Bottom of the lowest band, from local energies, in a simple cubic lattice with space group Pa3̄

A particle in the infinite continuum has H = −∇² + V, where

V = −6 C₁ − C₂
C₁ = cos x cos y cos z
C₂ = cos(2x + y) − cos(2x − y) + cyclic

Lengths are in units of a/2π and energies of (2πħ/a)²/2m, for a cube of side a. Reciprocal vectors G = (h, j, l) have integer entries, and |G|² = h² + j² + l². Bound the least energy E₀, which is measured from V's mean. “+ cyclic” adds the two images, under x → y → z → x, of all the terms before it in its sum.

Bounds are rounded outwards (lower ones down, upper ones up). Percentages come from the printed numbers.

Term by term V ≥ −(6×1 + 1×6) = −12, and subdividing the cell proves V ≥ v = −6.01. To improve on E₀ ≥ −6.01, write H = (∇ + ∇S)†·(∇ + ∇S) + ε, with S real and periodic. Here ε = V + ∇²S − |∇S|² is the local energy of exp(−S). The first term is nonnegative and annihilates exp(−S), so min ε ≤ E₀ ≤ max ε (Barta).

Build S from C₁ and C₂. Each symmetrized wave C below has −∇²C = tC, so its coefficient in ∇Cᵢ·∇Cⱼ is that in CᵢCⱼ times (tᵢ + tⱼ − t)/2.

wave | t | size at most
C₁ | 3 | 1
C₂ | 5 | 6
C₃ = cos 2x + cos 2y + cos 2z | 4 | 3
C₄ = sin 2x cos y sin z + cyclic | 6 | 3
C₅ = cos(2x + 2y) + cos(2x − 2y) + cyclic | 8 | 6
C₆ = cos 2x cos 2y cos 2z | 12 | 1
C₇ = sin 3x sin 2y cos z + cyclic | 14 | 3
C₈ = cos 3x sin y sin 2z + cyclic | 14 | 3
C₉ = cos 4x + cos 4y + cos 4z | 16 | 3
C₁₀ = cos(4x + 2y) + cos(4x − 2y) + cyclic | 20 | 6

C₁² = 1/8 + (1/8) C₃ + (1/16) C₅ + (1/8) C₆, so |∇C₁|² = 3/8 + (1/8) C₃ − (1/16) C₅ − (3/8) C₆
C₁C₂ = −(1/2) C₄ − (1/2) C₇, so ∇C₁·∇C₂ = −(1/2) C₄ + (3/2) C₇
C₂² = 3 − C₃ + 4 C₄ − 4 C₈ − C₉ + (1/2) C₁₀, so |∇C₂|² = 15 − 3 C₃ + 8 C₄ + 8 C₈ + 3 C₉ − (5/2) C₁₀

For S = s₁C₁ + s₂C₂, ε has mean −0.375 s₁² − 15 s₂², and its terms include C₁ times −6 − 3 s₁ and C₂ times −1 − 5 s₂.

The coefficients −2 and −0.2 would make ∇²S cancel V. Tuned for a term-by-term estimate, S = −0.76 C₁ − 0.15 C₂ gives
ε = −0.5541 − 3.72 C₁ − 0.25 C₂ − 0.0047 C₃ − 0.066 C₄ + 0.0361 C₅ + 0.2166 C₆ − 0.342 C₇ − 0.18 C₈ − 0.0675 C₉ + 0.05625 C₁₀.
The waves add up to at most 7.972 in size, so E₀ ≥ −8.53, which is no better than v.

Tuned for the true minimum, S = −1.2 C₁ − 0.11 C₂ gives
ε = −0.7215 − 2.4 C₁ − 0.45 C₂ − 0.1437 C₃ + 0.0352 C₄ + 0.09 C₅ + 0.54 C₆ − 0.396 C₇ − 0.0968 C₈ − 0.0363 C₉ + 0.03025 C₁₀.
Subdivision proves −2.60 ≤ ε ≤ 2.5 everywhere.

Since min ε is concave in S, it can be maximized numerically, and then proved by subdivision. The listed waves join S in order of their terms' sizes in the last ε above. The shortfall is measured from the upper end of −1.8409 ≤ E₀ ≤ −1.8408, which Ritz's method and a Schur complement give in 599 fully symmetric functions (the ground state is positive, so it has that symmetry).

waves in S | rounded coefficients of C₁, C₂ | E₀ ≥ | relative shortfall | time
C₁ and C₂ | −1.2, −0.12 | −2.59 | 41% | 0.4 s
+ C₅, C₇ | −1.5, −0.13 | −2.39 | 30% | 0.6 s
+ C₃, C₆, C₈ | −1.6, −0.15 | −2.07 | 12% | 0.5 s
+ C₄, C₉, C₁₀ | −1.6, −0.14 | −2.05 | 11% | 0.6 s
+ 10 more from the previous row's ε | −1.7, −0.16 | −1.920 | 4.3% | 1.2 s

Second-order perturbation theory gives −6²×(1/8)/3 − 1²×3/5 ≈ −2.100, which is provably too low, by about 14% of |E₀|.

Scale V by λ, and compare the first row's bound and relative shortfall with those of the Schur complement on the 4 functions of least t, which lowers λV among the rest to a floor proved afresh for each λ. Barta's bounds use the unrounded coefficients.

λ | E₀ at most | floor of λV | rounded coefficients in S | Barta | Schur
0.25 | −0.13007 | −1.51 | −0.45, −0.044 | −0.273 (110%) | −0.13035 (0.22%)
1 | −1.8408 | −6.01 | −1.2, −0.12 | −2.59 (41%) | −2.09 (14%)
4 | −14.8 | −24.1 | −2.8, −0.26 | −16.0 (8.1%) | −21.7 (47%)
16 | −77.4 | −96.1 | −5.9, −0.54 | −78.8 (1.8%) | −107.1 (38%)

Barta's bound is the higher only at λ = 4 and 16.